Two strictly correlated electrons in a dome-shaped dot with a power-law core

In the continuous plane, two electrons have a density ρ that is the sum of a part ∝ (1 + r²/4)⁻⁵, holding 1, and a part ∝ (1 − r²/36) for r < 6, holding 1. Pairs at distance d repel with w = 1/d. V is the least mean repulsion of any plan, a joint distribution of the two positions with density ρ.

Bounds on the repulsion are rounded outwards (lower ones down, upper ones up). Gaps come from the printed numbers.

The distance is at most r₁ + r₂, with equality on opposite sides of the centre. Its mean is therefore at most ∫rρ ≈ 1·0.9817 + 1·3.2 ≈ 4.182, and as w is falling and convex, V ≥ w(∫rρ) ≥ 0.239. Placing the second electron at −r₁ gives V ≤ ∫ρ/(4r) ≤ 0.541. Convexity also makes it best to match small radii with large ones, since swapping partners brings two distances closer together whenever one pair has both larger radii. With N(r) the mean number within r, the optimal plan has N(r₁) = t and N(r₂) = 2 − t, for t uniform in (0, 1). The two radii meet at r = 1.60.

To bound its energy, cut t into K equal slices. Since w is convex, a pair's mean repulsion in a slice is at least w at its mean distance (Jensen), and at most the chord of w there, drawn across all distances that the positions' ranges allow (w at the least, if they are unbounded). For K = 5, with the chords from unrounded radii:
t | inner radius | outer radius | mean distance | repulsion ≥ | ≤
0 to 0.2 | 0 to 0.463 | 4.46 to ∞ | 0.3008 + 5.016 | 0.1880 | 0.2240
0.2 to 0.4 | 0.463 to 0.703 | 3.65 to 4.46 | 0.5853 + 4.046 | 0.2159 | 0.2188
0.4 to 0.6 | 0.703 to 0.942 | 2.89 to 3.65 | 0.821 + 3.27 | 0.2444 | 0.2482
0.6 to 0.8 | 0.942 to 1.22 | 2.17 to 2.89 | 1.077 + 2.525 | 0.2776 | 0.2831
0.8 to 1 | 1.22 to 1.60 | 1.60 to 2.17 | 1.400 + 1.868 | 0.3059 | 0.3124

Averaging over the slices, with the last upper bound standing for V in gap/V:
K | V ≥ | V ≤ | gap/V | time
1 | 0.239 | 0.625 | 156% | <0.01 s
2 | 0.244 | 0.312 | 28% | <0.01 s
5 | 0.24636 | 0.25730 | 4.4% | 0.01 s
20 | 0.24669 | 0.24762 | 0.38% | 0.03 s
100 | 0.246712 | 0.246778 | 0.027% | 0.1 s
500 | 0.2467131 | 0.2467208 | 0.0031% | 0.7 s

The dual certificate is the Kantorovich potential u, with u′(r) = w′(r + f), where f is the partner's radius, and u(∞) = 0. Then u(r₁) + u(r₂) − w(d) is greatest on the plan, where it equals 0.509, so V = ∫ρu − 0.509. Uncertified values:
r | N(r) | f | w(r + f) | u(r) | u(f)
0.098 | 0.010 | 5.69 | 0.173 | 0.506 | 0.175
0.22 | 0.050 | 5.29 | 0.181 | 0.503 | 0.188
0.39 | 0.147 | 4.71 | 0.196 | 0.497 | 0.209
0.59 | 0.303 | 4.03 | 0.216 | 0.488 | 0.238
0.76 | 0.449 | 3.46 | 0.237 | 0.479 | 0.267
0.94 | 0.598 | 2.90 | 0.260 | 0.468 | 0.301
1.1 | 0.719 | 2.455 | 0.281 | 0.457 | 0.334
1.4 | 0.903 | 1.85 | 0.308 | 0.430 | 0.387
1.7 | 1.041 | 1.513 | 0.311 | 0.401 | 0.419
2.5 | 1.294 | 1.08 | 0.279 | 0.330 | 0.458
3.6 | 1.587 | 0.718 | 0.232 | 0.259 | 0.482
4.7 | 1.850 | 0.394 | 0.196 | 0.209 | 0.496